How strongly is ⁸⁸Sr²⁺–¹³²Xe bound?

Let ρ = r/(3.1 Å) > 0 be the scaled separation in ⁸⁸Sr²⁺–¹³²Xe, and u = 1/ρ. At rotational quantum number J, in cm⁻¹,

H = −B d²/dρ² + BJ(J + 1)u² + V, B = 0.03325, V = −9150u⁴ + 1750u⁶ − 89520u⁸ + 185670u¹⁰ − 125820u¹² + 29050u¹⁴.

B belongs to the reduced mass 52.75 daltons. V was fitted to counterpoise-corrected CCSD(T) energies in a diffuse triple-zeta basis from 2.6 to 7.8 Å (rms error 0.6% of the depth), so its coefficients are not the true long-range constants. The rounded numbers define H, whose continuum starts at 0.

Bound the lowest energy E at J = 0, and find the highest J at which H has a negative eigenvalue. All claims are about this model, not about experiment.

Bounds, including the tabulated min U and any figure marked "at least" or "at most", are rounded outwards (lower ones down, upper ones up). The percentages below come from the printed numbers.

V is lowest at u = 0.9621 (r = 3.222 Å), so E ≥ −8228.99. The harmonic quantum there is 125.1. For any W(u), H = B(−d/dρ + W)(d/dρ + W) + U at J = 0, with U = V − 0.03325(W² + u² dW/du), so E ≥ min U. The wall 29050u¹⁴ keeps U bounded below only if W has degree at most 7, with a top coefficient of at most 935 in size. With a constant and one power, the bounds and their slack (the distance to the best upper bound below, −8166.602) are:

W | min U | slack/zero-point energy (62.4)
497 − 520u | −8214 | 76%
496 − 540u² | −8198 | 50%
496 − 560u³ | −8182 | 25%
392 − 458u⁴ | −8180 | 21%
271 − 329u⁵ | −8186 | 31%
192 − 242u⁶ | −8193 | 42%
137 − 179u⁷ | −8199 | 52%

The best of these has U ≈ −5109.33 + 2789.14u⁴ + 60.91u⁵ + 1750.00u⁶ − 96494.65u⁸ + 185670.00u¹⁰ − 125820.00u¹² + 29050.00u¹⁴, with minima −5109.3 at u = 0, −8179.0 at u = 0.96 and −8161.0 at u = 1.22. Each row below adds the power for which the search found the highest bound (the time is for its last solution alone):

added | W | min U | slack | time
u⁷ | 495.75 − 658u⁴ + 87.2u⁷ | −8171.9 | 8.5% | 600 ms
u⁵ | 450.3408 + 998.0465u⁴ − 2291.165u⁵ + 762.001u⁷ | −8166.630 | 0.045% | 500 ms
u | none better found | – | – | 200 ms
u³ | none better found | – | – | 200 ms
u² | none better found | – | – | 200 ms
u⁶ | none better found | – | – | 200 ms

From above, ρ^2027 exp(−1948ρ) has ⟨uⁿ⟩ = 3896ⁿ(4054 − n)!/4054!. Its kinetic energy is 31.1310 and ⟨V⟩ = −7816.3655 + 1383.7477 − 65584.7886 + 126159.0119 − 79368.6933 + 17029.3638, so E ≤ −8166.593. With the same exponential, Ritz's method gives −8166.602 with ρ^2026 to ρ^2029. The dissociation energy of ⁸⁸Sr²⁺–¹³²Xe thus lies in [8166.602, 8166.630] cm⁻¹, at least 99.2% of the well's depth. The harmonic level, min V plus half the quantum or −8166.44, is too high by at least 0.16.

Rotation unbinds the pair once 0.03325J(J + 1) + U/u² ≥ 0 everywhere. With W = 0, V/u² ≥ −9612.780, which rules out J ≥ 538. With W = −309.236u + 3588.7178u² − 7270.7863u³ + 9722.5929u⁴ − 9936.0275u⁵ + 4194.9577u⁶ − 207.5717u⁷,

U/u² ≈ −3169.3125 + 73560.4393u − 586165.8727u² + 1933815.3960u³ − 4278957.8252u⁴ + 7157603.8815u⁵ − 9042090.5121u⁶ + 8501992.2590u⁷ − 5909546.8781u⁸ + 2906006.7886u⁹ − 848094.6659u¹⁰ + 57905.1743u¹¹ + 27617.3901u¹² ≥ −9560.3339,

and 0.03325·536·537 = 9570.414 rules out J ≥ 536. At J = 535, 60 powers of ρ give an energy of at most −19.8. So the last bound rotational level of ⁸⁸Sr²⁺–¹³²Xe has J = 535.

Gaps and ratios use the printed bounds unless stated. Intermediate decimals and uncertified values are each rounded from full precision, but the harmonic level uses the printed min V and quantum. The final lower bound is that of the W with 4 adjustable terms.